# Bounds from the two-particle reduced Hamiltonian: 4 electrons in 4 orbitals of BC⁻ at 3.45 Å

BC⁻, with its nuclei 3.45 Å apart along z. We keep 4 electrons in 4 localized ROHF/cc-pVDZ orbitals of the triplet, and freeze the other 8. Filled in the mean field: 1 = px(B). Half filled: 2 = py(C), 3 = pz(C). Empty: 4 = px(C).

H = Σ h_pq E_pq + ½ Σ (pq|rs) (E_pq E_rs − δ_qr E_ps), where E_pq = a†_p↑ a_q↑ + a†_p↓ a_q↓. It is defined by these rounded integrals, in units of 10 millihartree, with h_pq = h_qp and (pq|rs) = (qp|rs) = (rs|pq). Any others are zero.
h11 = −65, h22 = −107, h33 = −109, h44 = −104, h14 = −12
(11|11) = 34, (11|22) = 17, (11|33) = 18, (11|44) = 20, (22|22) = 57, (22|33) = 51, (22|44) = 49, (33|33) = 57, (33|44) = 50, (44|44) = 53
(14|14) = 5, (23|23) = 3, (24|24) = 3, (34|34) = 3
(11|14) = −6, (22|14) = 9, (33|14) = 9, (44|14) = 10
(12|24) = 1, (13|34) = 1

Proved bounds are rounded outwards, and the gaps between them come from the printed numbers. Means, estimates and other approximate numbers below are rounded one at a time, so a list of them can miss its exact total in the last digit, and one that shows as zero may just be small. The bounds and gains that are used to compare choices come from unrounded coefficients, so a proof with rounded ones can differ from them. Choices that are combined are tuned again together, so their gains do not simply add.

The aim is to bound the lowest energy E of 4 electrons from below, with a proof that diagonalizes only a two-particle matrix.

## A trial state

H is small enough to diagonalize numerically, so we use the ground state and its energy to choose a short trial state, allowing up to nine configurations and 36 determinants in all. For an upper bound, mix these configurations, where |2↑↑0⟩ means a†_1↑ a†_1↓ a†_2↑ a†_3↑ acting on the vacuum, and so on:
φ1 = |2↑↑0⟩
φ2 = |↑↑↓↑⟩ + |↑↓↑↑⟩ − 2|↓↑↑↑⟩
φ3 = |0↑↑2⟩
The determinant |2↑↑0⟩ has the energy −2·65 − 107 − 109 + 34 + 2·17 + 2·18 + 51 − 3 = −194. By the Slater–Condon rules, the lower triangle of ⟨φi|H + 194|φj⟩ is
φ1: 0
φ2: −6, 26
φ3: 5, 34, 63
Take ψ = 10 φ1 + 3 φ2 − 2 φ3. Then ⟨ψ|H + 194|ψ⟩ = −482 and ⟨ψ|ψ⟩ = 158, so E ≤ −194 − 482/158 ≤ −197.05.

## Putting every pair in the lowest pair state

Each of N particles belongs to N − 1 pairs, so H is the sum over all pairs of M/(N − 1), where M = h(1) + h(2) + (N − 1) v(1, 2) is Coleman's reduced Hamiltonian for two particles, and v is the repulsion. If M's lowest eigenvalue is m, then M − m is a sum of projectors on pair states, each of which contributes the square of an operator that removes a pair. There are N(N − 1)/2 pairs, so E ≥ N m/2.

Write s12 for the singlet pair state of orbitals 1 and 2, t12 for their triplets, and so on. The diagonal of M is 2 h_pp + (N − 1)(pp|pp) for s_pp, and h_pp + h_qq + (N − 1)((pp|qq) ± (pq|pq)) for s_pq and t_pq. All eigenvalues below include the off-diagonal elements too, and were bounded in exact arithmetic.

With N = 4 electrons, the diagonal is
s11 −28, s12 −121, s13 −120, s14 −94, s22 −43, s23 −54, s24 −55, s33 −47, s34 −54, s44 −49
t12 −121, t13 −120, t14 −124, t23 −72, t24 −73, t34 −72
Its lowest singlet and triplet eigenvalues are at least −126.03 and −124, so E ≥ −2·126.03 = −252.06.

The same can be done with the 4 holes. The completely filled state has the energy 223. Holes repel each other as electrons do, and their one-particle matrix is minus the Fock matrix of that state, h′_pq = −h_pq − Σ_r (2 (pq|rr) − (pr|rq)):
h′11 = −74, h′22 = −178, h′33 = −180, h′44 = −176, h′14 = −26

With N = 4 holes, the diagonal is
s11 −46, s12 −201, s13 −200, s14 −175, s22 −185, s23 −196, s24 −198, s33 −189, s34 −197, s44 −193
t12 −201, t13 −200, t14 −205, t23 −214, t24 −216, t34 −215
Its lowest singlet and triplet eigenvalues are at least −208.73 and −216.27, so E ≥ 223 − 2·216.27 = −209.54.

Holes do better, so go on with holes. The bound is still about 12.5 below the upper bound.

## Limits on how the pairs can be distributed

From now on let s12 and t12 also stand for the mean numbers of hole pairs in those states, and n1 for the mean number of holes in orbital 1. Counting pairs gives 3 n1 = 2 s11 + Σ_q (s1q + t1q), over q ≠ 1. The bound lets all 6 pairs sit in one state, which fermions can't do. None of these quantities can be negative:
- 3 − Σ s, summed over all singlet states, which is half the excess of the total spin squared over its least value.
- 1 − n_p + s_pp, 2 − n_p − n_q + 2 s_pq and 6 − 3 n_p − 3 n_q + 2 t_pq, from squaring the operators that add a pair of holes (the D condition).
- n_p − 2 s_pp, n_p + s_pq − t_pq and 3 n_p − 3 s_pq − t_pq, from squaring the operators that flip a spin in p, or move a particle from p to q without or with a spin matrix (the G condition).
Subtracting any positive multiples of them from H only lowers it, and changes only the diagonal of M and a constant. Subtracting x s_pq or x t_pq lowers that element by 3x, and subtracting x n_p lowers each element by x for each of its particles in p.

Optimizing all 45 quantities together shows that they could raise the bound to about −200.45 (computed, not proved), and we look for a short proof that comes close to that. We add a few quantities at a time, and stop when the rest would close little of the gap to the upper bound.

## Round 1

The bound so far would be reached by about these numbers of pairs, after sharing out any under 0.1 among the rest:
t12 = 0.1, t24 = 5.9
They imply n ≈ (0.03, 2.00, 0.00, 1.97), against (0.39, 1.00, 1.00, 1.61) in ψ. By itself a quantity can help only if it is negative for these numbers, and it can be used most heavily if it is nearly zero in ψ. Each table has a selection of the quantities not yet subtracted. Of those that are clearly negative, it has up to seven that are most negative compared with their effect on M, and any with Σ s. Of those that are clearly positive, it has the one that is smallest in ψ. The last column is what each quantity would add alone, with the best multiples (computed, not proved).

| quantity | for these numbers | in ψ | gain |
| --- | --- | --- | --- |
| 1 − n2 + s22 | −1.00 | 0.00 | 1.0 |
| 1 − n3 + s33 | 1.00 | 0.00 | 0.0 |
| 1 − n4 + s44 | −0.97 | 0.03 | 2.2 |
| n1 + s12 − t12 | −0.07 | 0.54 | 0.2 |
| 2 − n2 − n4 + 2 s24 | −1.97 | 0.08 | 2.0 |
| n2 + s24 − t24 | −3.90 | 0.08 | 2.0 |
| n4 + s24 − t24 | −3.93 | 0.69 | 1.3 |

Optimizing these together, and leaving out those that add little, leads us to subtract
2(1 − n2 + s22) + 3.8(1 − n3 + s33) + 3.5(1 − n4 + s44) + 2.8(2 − n2 − n4 + 2 s24)

This leaves the constant 14.9 to pay, and the diagonal of M becomes
s11 −46, s12 −196.2, s13 −196.2, s14 −168.7, s22 −181.4, s23 −187.4, s24 −203.7, s33 −192.8, s34 −186.9, s44 −190.9
t12 −196.2, t13 −196.2, t14 −198.7, t23 −205.4, t24 −204.9, t34 −204.9
Its lowest singlet and triplet eigenvalues are at least −205.44 and −205.4, so E ≥ 223 − 2·205.44 − 14.9 = −202.78.

## Round 2

The bound so far would be reached by about these numbers of pairs, after sharing out any under 0.1 among the rest:
s14 = 0.4, s24 = 0.35, s44 = 0.69, t23 = 1.41, t24 = 1.33, t34 = 1.82
They imply n ≈ (0.13, 1.03, 1.08, 1.76).

| quantity | for these numbers | in ψ | gain |
| --- | --- | --- | --- |
| 3 n1 − 3 s14 − t14 | −0.80 | 0.61 | 0.1 |
| 2 − n2 − n3 + 2 s23 | −0.11 | 0.00 | 0.1 |
| n2 + s23 − t23 | −0.38 | 0.00 | 0.4 |
| n3 + s23 − t23 | −0.33 | 0.00 | 0.2 |
| n2 + s24 − t24 | 0.05 | 0.08 | 0.0 |
| 2 − n3 − n4 + 2 s34 | −0.84 | 0.08 | 1.8 |
| n3 + s34 − t34 | −0.74 | 0.08 | 1.1 |
| n4 + s34 − t34 | −0.06 | 0.69 | 0.0 |

Optimizing these together with the ones subtracted earlier, and leaving out those that add little, leads us to subtract, in all,
3.5(1 − n2 + s22) + 3.6(1 − n4 + s44) + 2.4(n2 + s23 − t23) + 1.5(2 − n2 − n4 + 2 s24) + 1.1(n2 + s24 − t24) + 1.3(2 − n3 − n4 + 2 s34) + 1.3(n3 + s34 − t34)

This leaves the constant 12.7 to pay, and the diagonal of M becomes
s11 −46, s12 −199.5, s13 −200, s14 −168.6, s22 −192.5, s23 −201.7, s24 −202.4, s33 −189, s34 −202.3, s44 −191
t12 −199.5, t13 −200, t14 −198.6, t23 −205.3, t24 −204.8, t34 −204.7
Its lowest singlet and triplet eigenvalues are at least −205.5 and −205.48, so E ≥ 223 − 2·205.5 − 12.7 = −200.7.

## Where the slack is

As we saw, all the quantities together give about −200.45. They only change the diagonal of M. The full D, Q and G conditions, whose squares also mix different orbitals, would give about −197.62 with the same limit on the spin (both computed, not proved).

The lower bound is at most 3.65 below the upper bound. Evaluating each nonnegative part in ψ shows where that slack lies.

| part | slack |
| --- | --- |
| 3.5(1 − n2 + s22) | 0.00 |
| 3.6(1 − n4 + s44) | 0.09 |
| 2.4(n2 + s23 − t23) | 0.00 |
| 1.5(2 − n2 − n4 + 2 s24) | 0.12 |
| 1.1(n2 + s24 − t24) | 0.09 |
| 1.3(2 − n3 − n4 + 2 s34) | 0.11 |
| 1.3(n3 + s34 − t34) | 0.11 |
| the pairs above the lowest eigenvalue of M | 3.13 |

## Result

So −200.70 ≤ E ≤ −197.05 is proved for this Hamiltonian. The window is 3.65 wide (about 37 millihartree). Diagonalizing in floating point gives E ≈ −197.34, which isn't part of the proof.

# The same method for 9 electrons in 6 orbitals of the radical cation of dimethyl disulfide with its C1–S2–S3–C4 dihedral at 90°

C₂H₆S₂⁺, the radical cation of dimethyl disulfide (SMILES CSSC, with its heavy atoms numbered from the left), turned about its S2–S3 bond so that the dihedral C1–S2–S3–C4 is 90° (from 180°). Bond lengths in Å: S2–S3 2.02. We keep 9 electrons in 6 localized ROHF/cc-pVDZ orbitals of the doublet, and freeze the other 40. Filled in the mean field: 1 = σ(S2–S3), 2 = sp(S2), 3 = sp(S3), 4 = π(S2–S3). Half filled: 5 = π*(S2–S3). Empty: 6 = σ*(S2–S3). Only the repulsion integrals that round to at least 20 millihartree in size are kept, and the mean field of the others is included in h.

H = Σ h_pq E_pq + ½ Σ (pq|rs) (E_pq E_rs − δ_qr E_ps), where E_pq = a†_p↑ a_q↑ + a†_p↓ a_q↓. It is defined by these rounded integrals, in units of 10 millihartree, with h_pq = h_qp and (pq|rs) = (qp|rs) = (rs|pq). Any others are zero.
h11 = −406, h22 = −357, h33 = −357, h44 = −335, h55 = −317, h66 = −322, h12 = −24, h13 = −24, h23 = 2, h24 = −2, h26 = −23, h34 = −2, h36 = 23
(11|11) = 58, (11|22) = 36, (11|33) = 36, (11|44) = 39, (11|55) = 36, (11|66) = 45, (22|22) = 59, (22|33) = 20, (22|44) = 34, (22|55) = 33, (22|66) = 36, (33|33) = 59, (33|44) = 34, (33|55) = 33, (33|66) = 36, (44|44) = 36, (44|55) = 35, (44|66) = 36, (55|55) = 34, (55|66) = 34, (66|66) = 41
(12|12) = 2, (13|13) = 2, (14|14) = 3, (15|15) = 2, (16|16) = 10, (24|24) = 4, (25|25) = 4, (26|26) = 4, (34|34) = 4, (35|35) = 4, (36|36) = 4, (45|45) = 11, (46|46) = 2, (56|56) = 2
(11|12) = 4, (11|13) = 4, (11|26) = 5, (11|36) = −5, (22|16) = 10, (22|26) = −2, (22|36) = −4, (22|45) = 11, (33|16) = −10, (33|26) = 4, (33|36) = 2, (33|45) = −11, (44|12) = 2, (44|13) = 2, (44|26) = 3, (44|36) = −3, (55|26) = 2, (55|36) = −2, (66|12) = 2, (66|13) = 2, (66|26) = 3, (66|36) = −3
(12|26) = 3, (13|36) = −3, (14|56) = 2, (16|45) = 8, (24|25) = 4, (34|35) = −4

The aim is to bound the lowest energy E of 9 electrons from below, with a proof that diagonalizes only a two-particle matrix.

## A trial state

H is small enough to diagonalize numerically, so we use the ground state and its energy to choose a short trial state, allowing up to nine configurations and 36 determinants in all. For an upper bound, mix these configurations, where |2222↑0⟩ means a†_1↑ a†_1↓ a†_2↑ a†_2↓ a†_3↑ a†_3↓ a†_4↑ a†_4↓ a†_5↑ acting on the vacuum, and so on:
φ1 = |2222↑0⟩
φ2 = |↑22↑2↓⟩ − |↓22↑2↑⟩
φ3 = |0222↑2⟩
φ4 = |2202↑2⟩ + |2022↑2⟩
φ5 = |22↑↑2↓⟩ − |22↓↑2↑⟩ + |2↑2↑2↓⟩ − |2↓2↑2↑⟩
The determinant |2222↑0⟩ has the energy −2·406 − 2·357 − 2·357 − 2·335 − 317 + 58 + 59 + 59 + 36 + 4·36 + 4·36 + 4·39 + 2·36 + 4·20 + 4·34 + 2·33 + 4·34 + 2·33 + 2·35 − 2·2 − 2·2 − 2·3 − 2 − 2·4 − 4 − 2·4 − 4 − 11 = −1996. By the Slater–Condon rules, the lower triangle of ⟨φi|H + 1996|φj⟩ is
φ1: 0
φ2: 16, 155
φ3: 10, 14, 129
φ4: 8, 0, 4, 288
φ5: 0, 64, 0, 0, 264
Take ψ = 50 φ1 − 5 φ2 − 3 φ3 − φ4 + φ5. Then ⟨ψ|H + 1996|ψ⟩ = −6408 and ⟨ψ|ψ⟩ = 2565, so E ≤ −1996 − 6408/2565 ≤ −1998.49.

## Putting every pair in the lowest pair state

All eigenvalues below include the off-diagonal elements too, and were bounded in exact arithmetic.

With N = 9 electrons, the diagonal is
s11 −348, s12 −459, s13 −459, s14 −405, s15 −419, s16 −288, s22 −242, s23 −554, s24 −388, s25 −378, s26 −359, s33 −242, s34 −388, s35 −378, s36 −359, s44 −382, s45 −284, s46 −353, s55 −362, s56 −351, s66 −316
t12 −491, t13 −491, t14 −453, t15 −451, t16 −448, t23 −554, t24 −452, t25 −442, t26 −423, t34 −452, t35 −442, t36 −423, t45 −460, t46 −385, t56 −383
Its lowest singlet and triplet eigenvalues are at least −568.11 and −571.14, so E ≥ −4.5·571.14 = −2570.13.

The same can be done with the 3 holes. The completely filled state has the energy −1925. Holes repel each other as electrons do, and their one-particle matrix is minus the Fock matrix of that state, h′_pq = −h_pq − Σ_r (2 (pq|rr) − (pr|rq)):
h′11 = −17, h′22 = −6, h′33 = −6, h′44 = −33, h′55 = −36, h′66 = −71, h′12 = 12, h′13 = 12, h′23 = −2, h′24 = 2, h′26 = −6, h′34 = 2, h′36 = 6

With N = 3 holes, the diagonal is
s11 82, s12 53, s13 53, s14 34, s15 23, s16 22, s22 106, s23 28, s24 37, s25 32, s26 3, s33 106, s34 37, s35 32, s36 3, s44 6, s45 23, s46 −28, s55 −4, s56 −35, s66 −60
t12 45, t13 45, t14 22, t15 15, t16 −18, t23 28, t24 21, t25 16, t26 −13, t34 21, t35 16, t36 −13, t45 −21, t46 −36, t56 −43
Its lowest singlet and triplet eigenvalues are at least −64.08 and −47.22, so E ≥ −1925 − 1.5·64.08 = −2021.12.

Holes do better, so go on with holes. The bound is still about 22.6 below the upper bound.

## Limits on how the pairs can be distributed

From now on let s12 and t12 also stand for the mean numbers of hole pairs in those states, and n1 for the mean number of holes in orbital 1. Counting pairs gives 2 n1 = 2 s11 + Σ_q (s1q + t1q), over q ≠ 1. The bound lets all 3 pairs sit in one state, which fermions can't do. None of these quantities can be negative:
- 1.5 − Σ s, summed over all singlet states, which is half the excess of the total spin squared over its least value.
- 1 − n_p + s_pp, 2 − n_p − n_q + 2 s_pq and 6 − 3 n_p − 3 n_q + 2 t_pq, from squaring the operators that add a pair of holes (the D condition).
- n_p − 2 s_pp, n_p + s_pq − t_pq and 3 n_p − 3 s_pq − t_pq, from squaring the operators that flip a spin in p, or move a particle from p to q without or with a spin matrix (the G condition).
Subtracting x s_pq or x t_pq lowers that element by 2x, and subtracting x n_p lowers each element by x for each of its particles in p.

Optimizing all 103 quantities together shows that they could raise the bound to about −2002.16 (computed, not proved), and we look for a short proof that comes close to that.

## Round 1

The bound so far would be reached by about these numbers of pairs, after sharing out any under 0.1 among the rest:
s66 = 3
They imply n ≈ (0.00, 0.00, 0.00, 0.00, 0.00, 3.00), against (0.03, 0.00, 0.00, 0.02, 0.98, 1.97) in ψ. That puts more than two holes in orbital 6. The last column is what each quantity would add alone, with the best multiples (computed, not proved).

| quantity | for these numbers | in ψ | gain |
| --- | --- | --- | --- |
| 1.5 − Σ s | −1.50 | 0.00 | 12.7 |
| 1 − n6 + s66 | 1.00 | 0.00 | 0.0 |
| n6 − 2 s66 | −3.00 | 0.02 | 17.0 |
| 2 − n1 − n6 + 2 s16 | −1.00 | 0.04 | 16.4 |
| 6 − 3 n1 − 3 n6 + 2 t16 | −3.00 | 0.01 | 16.4 |
| 2 − n2 − n6 + 2 s26 | −1.00 | 0.03 | 10.0 |
| 6 − 3 n2 − 3 n6 + 2 t26 | −3.00 | 0.08 | 14.5 |
| 2 − n3 − n6 + 2 s36 | −1.00 | 0.03 | 10.0 |

Optimizing these together, and leaving out those that add little, leads us to subtract
5.9(n6 − 2 s66)

This leaves the constant 0 to pay, and the diagonal of M becomes
s11 82, s12 53, s13 53, s14 34, s15 23, s16 16.1, s22 106, s23 28, s24 37, s25 32, s26 −2.9, s33 106, s34 37, s35 32, s36 −2.9, s44 6, s45 23, s46 −33.9, s55 −4, s56 −40.9, s66 −48.2
t12 45, t13 45, t14 22, t15 15, t16 −23.9, t23 28, t24 21, t25 16, t26 −18.9, t34 21, t35 16, t36 −18.9, t45 −21, t46 −41.9, t56 −48.9
Its lowest singlet and triplet eigenvalues are at least −52.82 and −52.74, so E ≥ −1925 − 1.5·52.82 = −2004.23.

## Round 2

The bound so far would be reached by about these numbers of pairs, after sharing out any under 0.1 among the rest:
s66 = 0.96, t14 = 0.11, t56 = 1.93
They imply n ≈ (0.06, 0.00, 0.00, 0.06, 0.97, 1.93).

| quantity | for these numbers | in ψ | gain |
| --- | --- | --- | --- |
| 1.5 − Σ s | 0.54 | 0.00 | 0.0 |
| n1 + s14 − t14 | −0.06 | 0.02 | 0.1 |
| n4 + s14 − t14 | −0.06 | 0.01 | 0.3 |
| 2 − n5 − n6 + 2 s56 | −0.89 | 0.03 | 1.7 |
| n5 + s56 − t56 | −0.97 | 0.00 | 2.0 |

Optimizing these together with the ones subtracted earlier, and leaving out those that add little, leads us to subtract, in all,
6.6(n6 − 2 s66) + 2.1(n5 + s56 − t56)

This leaves the constant 0 to pay, and the diagonal of M becomes
s11 82, s12 53, s13 53, s14 34, s15 20.9, s16 15.4, s22 106, s23 28, s24 37, s25 29.9, s26 −3.6, s33 106, s34 37, s35 29.9, s36 −3.6, s44 6, s45 20.9, s46 −34.6, s55 −8.2, s56 −47.9, s66 −46.8
t12 45, t13 45, t14 22, t15 12.9, t16 −24.6, t23 28, t24 21, t25 13.9, t26 −19.6, t34 21, t35 13.9, t36 −19.6, t45 −23.1, t46 −42.6, t56 −47.5
Its lowest singlet and triplet eigenvalues are at least −51.52 and −51.43, so E ≥ −1925 − 1.5·51.52 = −2002.28.

## Where the slack is

As we saw, all the quantities together give about −2002.16. They only change the diagonal of M. The full D, Q and G conditions, whose squares also mix different orbitals, would give about −1998.76 with the same limit on the spin (both computed, not proved).

The lower bound is at most 3.79 below the upper bound.

| part | slack |
| --- | --- |
| 6.6(n6 − 2 s66) | 0.14 |
| 2.1(n5 + s56 − t56) | 0.01 |
| the pairs above the lowest eigenvalue of M | 3.63 |
| rounding of the total and of the rows above | 0.01 |

## Result

So −2002.28 ≤ E ≤ −1998.49 is proved for this Hamiltonian. The window is 3.79 wide (about 38 millihartree). Diagonalizing in floating point gives E ≈ −1998.66, which isn't part of the proof.

# The same method for 4 electrons in 5 orbitals of the singlet [CH3][Al] with its C–Al bond stretched to 4.90 Å

The singlet CH₃Al (SMILES [CH3][Al]), with its C–Al bond stretched from 2.01 to 4.90 Å. Its heavy atoms lie along y. We keep 4 electrons in 5 atom-centred combinations of RHF/6-31G orbitals, and freeze the other 18. They are 1 = sp(C→Al), 2 = p(Al→C), 3 = s(Al), 4 = px(Al), 5 = pz(Al).

H = Σ h_pq E_pq + ½ Σ (pq|rs) (E_pq E_rs − δ_qr E_ps), where E_pq = a†_p↑ a_q↑ + a†_p↓ a_q↓. It is defined by these rounded integrals, in units of 10 millihartree, with h_pq = h_qp and (pq|rs) = (qp|rs) = (rs|pq). Any others are zero.
h11 = −89, h22 = −89, h33 = −113, h44 = −88, h55 = −88, h12 = −2, h23 = −4
(11|11) = 59, (11|22) = 14, (11|33) = 12, (11|44) = 12, (11|55) = 12, (22|22) = 29, (22|33) = 30, (22|44) = 26, (22|55) = 26, (33|33) = 36, (33|44) = 32, (33|55) = 32, (44|44) = 31, (44|55) = 28, (55|55) = 31
(23|23) = 6, (24|24) = 2, (25|25) = 2, (34|34) = 7, (35|35) = 7, (45|45) = 2
(11|23) = 2, (22|12) = −1, (22|23) = 1, (33|12) = −1, (33|23) = −1, (44|12) = −1, (55|12) = −1

The aim is to bound the lowest energy E of 4 electrons from below, with a proof that diagonalizes only a two-particle matrix.

## A trial state

H is small enough to diagonalize numerically, so we use the ground state and its energy to choose a short trial state, allowing up to nine configurations and 36 determinants in all. For an upper bound, mix these configurations, where |↑↓200⟩ means a†_1↑ a†_2↓ a†_3↑ a†_3↓ acting on the vacuum, and so on:
φ1 = |↑↓200⟩ − |↓↑200⟩
φ2 = |↑↓020⟩ − |↓↑020⟩ + |↑↓002⟩ − |↓↑002⟩
φ3 = |20200⟩
φ4 = |02200⟩
φ5 = |20020⟩ + |20002⟩
φ6 = |↑2↓00⟩ − |↓2↑00⟩
The determinant |↑↓200⟩ has the energy −89 − 89 − 2·113 + 36 + 14 + 2·12 + 2·30 − 6 = −276. By the Slater–Condon rules, the lower triangle of ⟨φi|H + 276|φj⟩ is
φ1: 0
φ2: 28, 172
φ3: −8, 0, 15
φ4: −10, 0, 0, 45
φ5: 0, −16, 14, 0, 124
φ6: 4, 0, 0, 0, 0, 38
Take ψ = 20 φ1 − 3 φ2 + 9 φ3 + 4 φ4 − φ5 − 2 φ6. Then ⟨ψ|H + 276|ψ⟩ = −4749 and ⟨ψ|ψ⟩ = 943, so E ≤ −276 − 4749/943 ≤ −281.03.

## Putting every pair in the lowest pair state

All eigenvalues below include the off-diagonal elements too, and were bounded in exact arithmetic.

With N = 4 electrons, the diagonal is
s11 −1, s12 −136, s13 −166, s14 −141, s15 −141, s22 −91, s23 −94, s24 −93, s25 −93, s33 −118, s34 −84, s35 −84, s44 −83, s45 −86, s55 −83
t12 −136, t13 −166, t14 −141, t15 −141, t23 −130, t24 −105, t25 −105, t34 −126, t35 −126, t45 −98
Its lowest singlet and triplet eigenvalues are at least −166.5 and −166.81, so E ≥ −2·166.81 = −333.62.

The same can be done with the 6 holes. The completely filled state has the energy 96. Holes repel each other as electrons do, and their one-particle matrix is minus the Fock matrix of that state, h′_pq = −h_pq − Σ_r (2 (pq|rr) − (pr|rq)):
h′11 = −70, h′22 = −122, h′33 = −115, h′44 = −128, h′55 = −128, h′12 = 9

With N = 6 holes, the diagonal is
s11 155, s12 −122, s13 −125, s14 −138, s15 −138, s22 −99, s23 −57, s24 −110, s25 −110, s33 −50, s34 −48, s35 −48, s44 −101, s45 −106, s55 −101
t12 −122, t13 −125, t14 −138, t15 −138, t23 −117, t24 −130, t25 −130, t34 −118, t35 −118, t45 −126
Its lowest singlet and triplet eigenvalues are at least −138.57 and −139.66, so E ≥ 96 − 3·139.66 = −322.98.

Holes do better, so go on with holes. The bound is still about 42.0 below the upper bound.

## Limits on how the pairs can be distributed

From now on let s12 and t12 also stand for the mean numbers of hole pairs in those states, and n1 for the mean number of holes in orbital 1. Counting pairs gives 5 n1 = 2 s11 + Σ_q (s1q + t1q), over q ≠ 1. The bound lets all 15 pairs sit in one state, which fermions can't do. None of these quantities can be negative:
- 6 − Σ s, summed over all singlet states, which is half the excess of the total spin squared over its least value.
- 1 − n_p + s_pp, 2 − n_p − n_q + 2 s_pq and 6 − 3 n_p − 3 n_q + 2 t_pq, from squaring the operators that add a pair of holes (the D condition).
- n_p − 2 s_pp, n_p + s_pq − t_pq and 3 n_p − 3 s_pq − t_pq, from squaring the operators that flip a spin in p, or move a particle from p to q without or with a spin matrix (the G condition).
Subtracting x s_pq or x t_pq lowers that element by 5x, and subtracting x n_p lowers each element by x for each of its particles in p.

Optimizing all 71 quantities together shows that they could raise the bound to about −294.04 (computed, not proved), and we look for a short proof that comes close to that.

## Round 1

The bound so far would be reached by about these numbers of pairs, after sharing out any under 0.1 among the rest:
t14 = 6.4, t15 = 6.4, t24 = 1.1, t25 = 1.1
They imply n ≈ (2.56, 0.44, 0.00, 1.50, 1.50), against (0.93, 1.06, 0.09, 1.96, 1.96) in ψ. That puts more than two holes in orbital 1. The last column is what each quantity would add alone, with the best multiples (computed, not proved).

| quantity | for these numbers | in ψ | gain |
| --- | --- | --- | --- |
| 6 − Σ s | 6.00 | 0.00 | 0.0 |
| 1 − n1 + s11 | −1.56 | 0.09 | 9.7 |
| 6 − 3 n1 − 3 n2 + 2 t12 | −3.00 | 0.03 | 4.5 |
| n1 + s14 − t14 | −3.84 | 0.02 | 0.0 |
| n4 + s14 − t14 | −4.90 | 1.05 | 0.0 |
| n1 + s15 − t15 | −3.84 | 0.02 | 0.0 |
| n5 + s15 − t15 | −4.90 | 1.05 | 0.0 |
| 6 − 3 n4 − 3 n5 + 2 t45 | −3.00 | 0.00 | 4.9 |

Optimizing these together, and leaving out those that add little, leads us to subtract
11.6(1 − n1 + s11) + 2(6 − 3 n1 − 3 n2 + 2 t12) + 0.7(n1 + s14 − t14) + 0.7(n1 + s15 − t15)

This leaves the constant 23.6 to pay, and the diagonal of M becomes
s11 129.4, s12 −99.8, s13 −108.8, s14 −125.3, s15 −125.3, s22 −87, s23 −51, s24 −104, s25 −104, s33 −50, s34 −48, s35 −48, s44 −101, s45 −106, s55 −101
t12 −119.8, t13 −108.8, t14 −118.3, t15 −118.3, t23 −111, t24 −124, t25 −124, t34 −118, t35 −118, t45 −126
Its lowest singlet and triplet eigenvalues are at least −126.03 and −126.07, so E ≥ 96 − 3·126.07 − 23.6 = −305.81.

## Round 2

The bound so far would be reached by about these numbers of pairs, after sharing out any under 0.1 among the rest:
s14 = 0.17, s15 = 0.16, t12 = 1.7, t13 = 0.65, t14 = 1.17, t15 = 1.17, t24 = 4.47, t25 = 4.47, t45 = 1.04
They imply n ≈ (1.00, 2.13, 0.13, 1.37, 1.37).

| quantity | for these numbers | in ψ | gain |
| --- | --- | --- | --- |
| 6 − Σ s | 5.67 | 0.00 | 0.0 |
| 1 − n2 + s22 | −1.13 | 0.03 | 0.8 |
| 2 − n2 − n4 + 2 s24 | −1.50 | 0.02 | 1.0 |
| n2 + s24 − t24 | −2.34 | 0.02 | 0.1 |
| n4 + s24 − t24 | −3.10 | 0.92 | 0.4 |
| 2 − n2 − n5 + 2 s25 | −1.50 | 0.02 | 1.0 |
| n2 + s25 − t25 | −2.34 | 0.02 | 0.1 |
| n5 + s25 − t25 | −3.10 | 0.92 | 0.4 |

Optimizing these together with the ones subtracted earlier, and leaving out those that add little, leads us to subtract, in all,
0.2(6 − Σ s) + 12.4(1 − n1 + s11) + 0.9(6 − 3 n1 − 3 n2 + 2 t12) + 0.2(n1 + s14 − t14) + 1.9(n2 + s24 − t24) + 2.2(n2 + s25 − t25)

This leaves the constant 19 to pay, and the diagonal of M becomes
s11 123.8, s12 −107.5, s13 −109.1, s14 −123.1, s15 −122.1, s22 −100.8, s23 −57.4, s24 −119.9, s25 −121.4, s33 −49, s34 −47, s35 −47, s44 −100, s45 −105, s55 −100
t12 −117.5, t13 −110.1, t14 −122.1, t15 −123.1, t23 −118.4, t24 −121.9, t25 −120.4, t34 −118, t35 −118, t45 −126
Its lowest singlet and triplet eigenvalues are at least −125.99 and −126.01, so E ≥ 96 − 3·126.01 − 19 = −301.03.

## Round 3

This round allows every quantity subtracted earlier, including any since left out. With those, the best bound would be reached by about these numbers of pairs, after sharing out any under 0.1 among the rest:
s12 = 0.2, s13 = 0.11, s14 = 0.67, s15 = 0.67, s22 = 0.7, s24 = 0.34, s25 = 0.34, s33 = 1.34, s44 = 0.8, s55 = 0.8, t14 = 1.68, t15 = 1.68, t24 = 1.34, t25 = 1.34, t45 = 2.99
They imply n ≈ (1.00, 0.99, 0.56, 1.72, 1.72).

| quantity | for these numbers | in ψ | gain |
| --- | --- | --- | --- |
| n3 − 2 s33 | −2.12 | 0.01 | 0.8 |
| n4 − 2 s44 | 0.12 | 0.00 | 0.0 |
| 3 n1 − 3 s14 − t14 | −0.68 | 0.06 | 0.0 |
| 6 − 3 n3 − 3 n4 + 2 t34 | −0.85 | 0.00 | 0.0 |
| 6 − 3 n3 − 3 n5 + 2 t35 | −0.85 | 0.00 | 0.0 |
| 2 − n4 − n5 + 2 s45 | −1.45 | 0.00 | 1.2 |
| n4 + s45 − t45 | −1.27 | 0.04 | 0.2 |
| n5 + s45 − t45 | −1.27 | 0.04 | 0.2 |

Optimizing these together with the ones subtracted earlier, and leaving out those that add little, leads us to subtract, in all,
17.1(1 − n1 + s11) + 1.2(n3 − 2 s33) + 0.8(6 − 3 n1 − 3 n2 + 2 t12) + 2(n2 + s24 − t24) + 2(n2 + s25 − t25) + 1.9(2 − n4 − n5 + 2 s45)

This leaves the constant 25.7 to pay, and the diagonal of M becomes
s11 108.5, s12 −104.1, s13 −106.7, s14 −116.6, s15 −116.6, s22 −102.2, s23 −59.8, s24 −119.7, s25 −119.7, s33 −40.4, s34 −47.3, s35 −47.3, s44 −97.2, s45 −121.2, s55 −97.2
t12 −112.1, t13 −106.7, t14 −116.6, t15 −116.6, t23 −119.8, t24 −119.7, t25 −119.7, t34 −117.3, t35 −117.3, t45 −122.2
Its lowest singlet and triplet eigenvalues are at least −122.44 and −122.44, so E ≥ 96 − 3·122.44 − 25.7 = −297.02.

## Round 4

This round allows every quantity subtracted earlier, including any since left out. With those, the best bound would be reached by about these numbers of pairs, after sharing out any under 0.1 among the rest:
s12 = 0.17, s22 = 0.56, s33 = 0.55, s44 = 0.28, s55 = 0.28, t12 = 1.42, t13 = 1.4, t14 = 0.98, t15 = 0.98, t23 = 2.88, t24 = 2.04, t25 = 2.04, t45 = 1.42
They imply n ≈ (0.99, 1.93, 1.08, 1.00, 1.00).

| quantity | for these numbers | in ψ | gain |
| --- | --- | --- | --- |
| 1 − n2 + s22 | −0.37 | 0.03 | 0.2 |
| n4 − 2 s44 | 0.44 | 0.00 | 0.0 |
| 2 − n2 − n3 + 2 s23 | −1.01 | 0.89 | 0.3 |
| n2 + s23 − t23 | −0.95 | 1.02 | 0.1 |
| n3 + s23 − t23 | −1.80 | 0.05 | 0.5 |
| 2 − n2 − n4 + 2 s24 | −0.93 | 0.02 | 0.1 |
| n4 + s24 − t24 | −1.04 | 0.92 | 0.2 |
| n5 + s25 − t25 | −1.04 | 0.92 | 0.2 |

Optimizing these together with the ones subtracted earlier would add only about 0.74, so we stop short of what all the quantities together give.

## Where the slack is

As we saw, all the quantities together give about −294.04. They only change the diagonal of M. The full D, Q and G conditions, whose squares also mix different orbitals, would give about −281.65 with the same limit on the spin (both computed, not proved).

The lower bound is at most 15.99 below the upper bound.

| part | slack |
| --- | --- |
| 17.1(1 − n1 + s11) | 1.51 |
| 1.2(n3 − 2 s33) | 0.01 |
| 0.8(6 − 3 n1 − 3 n2 + 2 t12) | 0.02 |
| 2(n2 + s24 − t24) | 0.04 |
| 2(n2 + s25 − t25) | 0.04 |
| 1.9(2 − n4 − n5 + 2 s45) | 0.00 |
| the pairs above the lowest eigenvalue of M | 14.36 |
| rounding of the total and of the rows above | 0.01 |

## Result

So −297.02 ≤ E ≤ −281.03 is proved for this Hamiltonian. The window is 15.99 wide (about 160 millihartree). Diagonalizing in floating point gives E ≈ −281.19, which isn't part of the proof.